An electron in an orthorhombic nanocrystal with 14 facets

In nm, the crystal is cut out by y ≤ 3, y + z ≤ 4 and x + y + z ≤ 5, with their images under all sign changes. Bound the lowest eigenvalue λ of the continuum −∇² with hard walls, and the confinement energy 38.1λ/m meV for an effective mass of m = 0.04 electron masses.

Bounds are rounded outwards (lower ones down, upper ones up). Gaps, percentages and energies in meV come from the printed bounds.

facet | copies | corners | area | distance from (0, 0, 0) | copies×area/distance
y = 3 | 2 | (−1, 3, −1), (−2, 3, 0), (−1, 3, 1), (1, 3, 1), (2, 3, 0), (1, 3, −1) | 6 | 3 | 4
y + z = 4 | 4 | (−1, 3, 1), (−1, 0, 4), (1, 0, 4), (1, 3, 1) | 6√2 | 2√2 | 12
x + y + z = 5 | 8 | (5, 0, 0), (2, 3, 0), (1, 3, 1), (1, 0, 4) | 15√3/2 | 5√3/3 | 36

The volume is 12 + 32 + 100 = 144, and a ball of that volume has a lower level (Faber–Krahn), so λ ≥ 0.9335. A trial state that is constant on scaled copies of the surface gives λ ≤ π²Σ(area/distance)/(3×volume) ≈ π²×52.000/(3×144.00), at most 1.189.

The section at height z or −z has the area S = 42 − 12z for 0 ≤ z ≤ 1 and 48 − 20z + 2z² for 1 ≤ z ≤ 4. By Faber–Krahn in the plane it costs at least V = (2.4048255…)²π/S, so the lowest level of −f″ + Vf is a lower bound. With each slab's least V, integrate −f″ + Vf = 0.836f downwards from f(4) = 0:

down to z | largest S | V ≥ | −f′/f
3.75 | 1.125 | 16.1 | 5.20
3.5 | 2.500 | 7.26 | 3.08
3.25 | 4.125 | 4.40 | 2.28
3 | 6.000 | 3.02 | 1.81
2.75 | 8.125 | 2.23 | 1.49
2.5 | 10.50 | 1.73 | 1.25
2.25 | 13.13 | 1.38 | 1.06
2 | 16.00 | 1.13 | 0.897
1.75 | 19.13 | 0.949 | 0.756
1.5 | 22.50 | 0.807 | 0.629
1.25 | 26.13 | 0.695 | 0.513
1 | 30.00 | 0.605 | 0.403
0.75 | 33.00 | 0.550 | 0.301
0.5 | 36.00 | 0.504 | 0.202
0.25 | 39.00 | 0.465 | 0.103
0 | 42.00 | 0.432 | 0.0013

With no node and f still growing at the middle, λ ≥ 0.836. Among states even under x → −x, y → −y and z → −z, Liu's Crouzeix–Raviart bound (9696 faces) puts the first two levels above 0.957 and 2.54. Given the second, Lehmann–Goerisch turns each Ritz upper bound into a lower one, here with polynomials on 73 tetrahedra:

degree | functions | lower | upper | gap/upper | time
2 | 106 | 1.000 | 1.015 | 1.5% | 20 ms
3 | 346 | 1.00557 | 1.00629 | 0.072% | 60 ms
4 | 808 | 1.00582 | 1.00600 | 0.018% | 0.1 s
6 | 2690 | 1.005893 | 1.005920 | 0.0027% | 0.5 s

With 1.005893 ≤ λ ≤ 1.005920, the energy is 958.113 to 958.139 meV, of which Faber–Krahn proves 93% and the slices 83%. The lowest level that is odd under x → −x lies in [1.90616, 1.90636], by the same method, so it is 857.47 to 857.70 meV higher. The lowest level that is odd under y → −y lies in [2.15164, 2.15246], by the same method, so it is 1091.2 to 1092.2 meV higher. The lowest level that is odd under z → −z lies in [2.06265, 2.06323], by the same method, so it is 1006.5 to 1007.2 meV higher.